Pairing of 32 active spin-½ atoms in shells of a 2:1 oblate trap: quasi-spin bounds

Above one frozen level, the model keeps five levels at ε = 0, 1, 2, 3, 4 (in model units), with room for Ω = 2, 4, 6, 9, 12 time-reversed pairs. All 32 spin-½ atoms are paired (seniority 0). With p_j pairs in level j, and S₊ = Σ S_j₊ creating a pair in any state,
H = 2 p₂ + 4 p₃ + 6 p₄ + 8 p₅ − G S₊S₋, G = 0.2.
Bound the lowest energy E in this sector.

Bounds are rounded outwards (lower ones down, upper ones up), and the terms that go into them to the safe side. Gaps come from the printed numbers, unless stated otherwise.

The levels are quasi-spins 1, 2, 3, 9/2, 6, with S_j₊S_j₋ = p_j(Ω_j − p_j + 1). The Fermi sea p = (2, 4, 6, 4, 0) gives E ≤ 56 − 0.2·(2·1 + 4·1 + 6·1 + 4·6) = 48.8. The total quasi-spin is ≤ 33/2, so its Casimir gives S₊S₋ ≤ 16·18 = 288 and E ≥ 56 − 0.2·288 = −1.6. The state φ that attains 288 fills each level to 16/33, and has energy (16/33)·182 − 57.6 ≤ 30.65.

Schur complement. The state φ draws 16 of 33 places without replacement, so its energy variance is (16·17/32)·[1204/33 − (182/33)²] ≤ 51.578. Orthogonal to φ the quasi-spin is ≤ 31/2, so S₊S₋ ≤ 15·17 and H ≥ 56 − 0.2·255 = 5. With φ's energy rounded down, the lower root of (30.642 − E)(5 − E) = 51.578 gives E ≥ 3.12.

Cauchy–Schwarz. Here the hole ordering S₊S₋ = S₋S₊ − 1 does better. With weights w = 0.06, 0.11, 0.18, 0.28, 0.37 of sum 1, S₋S₊ ≤ Σ S_j₋S_j₊/w_j, so H ≥ Σ f_j(p_j) + 0.2 with convex f_j:
f₁ = −(0.2/0.06)(p + 1)(2 − p), increments 0, 6.67
f₂ = 2 p − (0.2/0.11)(p + 1)(4 − p), increments −1.64, 2.00, 5.64, 9.27
f₃ = 4 p − (0.2/0.18)(p + 1)(6 − p), increments −0.44, 1.78, 4.00, 6.22, 8.44, 10.67
f₄ = 6 p − (0.2/0.28)(p + 1)(9 − p), increments 1.00, 2.43, 3.86, 5.29, …, 12.43
f₅ = 8 p − (0.2/0.37)(p + 1)(12 − p), increments 2.59, 3.68, 4.76, 5.84, …, 14.49
The 16 smallest increments end at 6.22 (next: 6.67) and give p = (1, 3, 4, 4, 4), so E ≥ −6.667 − 1.273 + 4.888 + 6.142 + 10.378 + 0.2 ≥ 13.66.

Two-level pieces. Write H as a sum of four pieces, each with one step of the spectrum and a share of G, so that E is at least the sum of their minima. With q pairs above level k, a piece is tridiagonal in q, for two quasi-spins that Perron–Frobenius makes maximal.
k | piece | quasi-spins | q | lowest ≥
1 | 2 q − 0.002 S₊S₋ | 1, 31/2 | 14 to 16 | 27.490
2 | 2 q − 0.05 S₊S₋ | 3, 27/2 | 10 to 16 | 9.099
3 | 2 q − 0.074 S₊S₋ | 6, 21/2 | 4 to 16 | −4.148
4 | 2 q − 0.074 S₊S₋ | 21/2, 6 | 0 to 12 | −12.822
Piece 1 has diagonal (27.492, 29.486, 31.488) and off-diagonal −0.002·(√510, √512). Shifted by −27.490, its pivots are 0.00200, 0.976, 4.0 > 0.
Piece 2 has diagonal (10.7, 12.15, 13.8, 15.65, 17.7, 19.95, 22.4) and off-diagonal −0.05·(√1122, √1920, √2340, √2352, √1950, √1152). Shifted by −9.099, its pivots are 1.60, 1.30, 1.01, 0.735, 0.596, 2.67, 12 > 0.
Summing all four, E ≥ 19.61.

Barta. No off-diagonal element of H is positive, so E is at least the least local energy Hψ/ψ of any ψ > 0. With the amplitude Π x_j^p_j on each placement of the 16 pairs, Hψ/ψ = Σ 2ε_j p_j − G[16 + (Σ p_j/x_j)(Σ (Ω_j − p_j) x_j)]. For x = 1, 0.83, 0.73, 0.51, 0.38, the five lowest of the 951 fillings p and the highest are
(0, 0, 0, 4, 12): 120 − 0.2·(16 + 39.423·12.25) ≥ 20.21
(2, 4, 6, 4, 0): 56 − 0.2·(16 + 22.882·7.11) ≥ 20.26
(2, 0, 0, 2, 12): 108 − 0.2·(16 + 37.501·11.27) ≥ 20.27
(2, 2, 0, 0, 12): 100 − 0.2·(16 + 35.989·10.63) ≥ 20.28
(2, 4, 0, 0, 10): 88 − 0.2·(16 + 33.136·9.73) ≥ 20.31
(0, 0, 6, 9, 1): 86 − 0.2·(16 + 28.498·9.5) ≥ 28.65
So E ≥ 20.21.

The projected BCS state (S₁₊ + 0.77 S₂₊ + 0.57 S₃₊ + 0.42 S₄₊ + 0.3 S₅₊)¹⁶|0⟩/16! has a squared norm of about 0.0713, the t¹⁶ coefficient of (1 + t)² (1 + 0.5929 t)⁴ (1 + 0.3249 t)⁶ (1 + 0.1764 t)⁹ (1 + 0.09 t)¹². It has ⟨p⟩ ≈ 1.67, 2.99, 3.68, 4.11, 3.55 and, from unrounded values, Σ 2ε_j⟨p_j⟩ ≤ 73.787 and ⟨S₊S₋⟩ ≥ 253.1393, so E ≤ 73.787 − 0.2·253.1393 ≤ 23.160. Barta's least and greatest local energies Hψ/ψ for a converged ψ > 0 (951 components, 40 ms) give 23.148 ≤ E ≤ 23.149, with ⟨p⟩ ≈ 1.67, 2.99, 3.69, 4.05, 3.60. That upper bound is a gain of 25.651 on the sea, of which this projected state misses 0.043%.

The column G = 0.2 gives the gap from each lower bound above to 23.149, as a share of that gain. The other two use their own gains, and retuned, unrounded bounds.
method | G = 0.05 | G = 0.2 | G = 0.8 | time
Casimir | 991% | 96% | 18% | <1 ms
Schur | 987% | 78% | 5.1% | <1 ms
Cauchy–Schwarz | 131% | 37% | 29% | 0.1 s
two-level pieces | 213% | 14% | 0.74% | 70 ms
Barta | 159% | 11% | 0.61% | 30 ms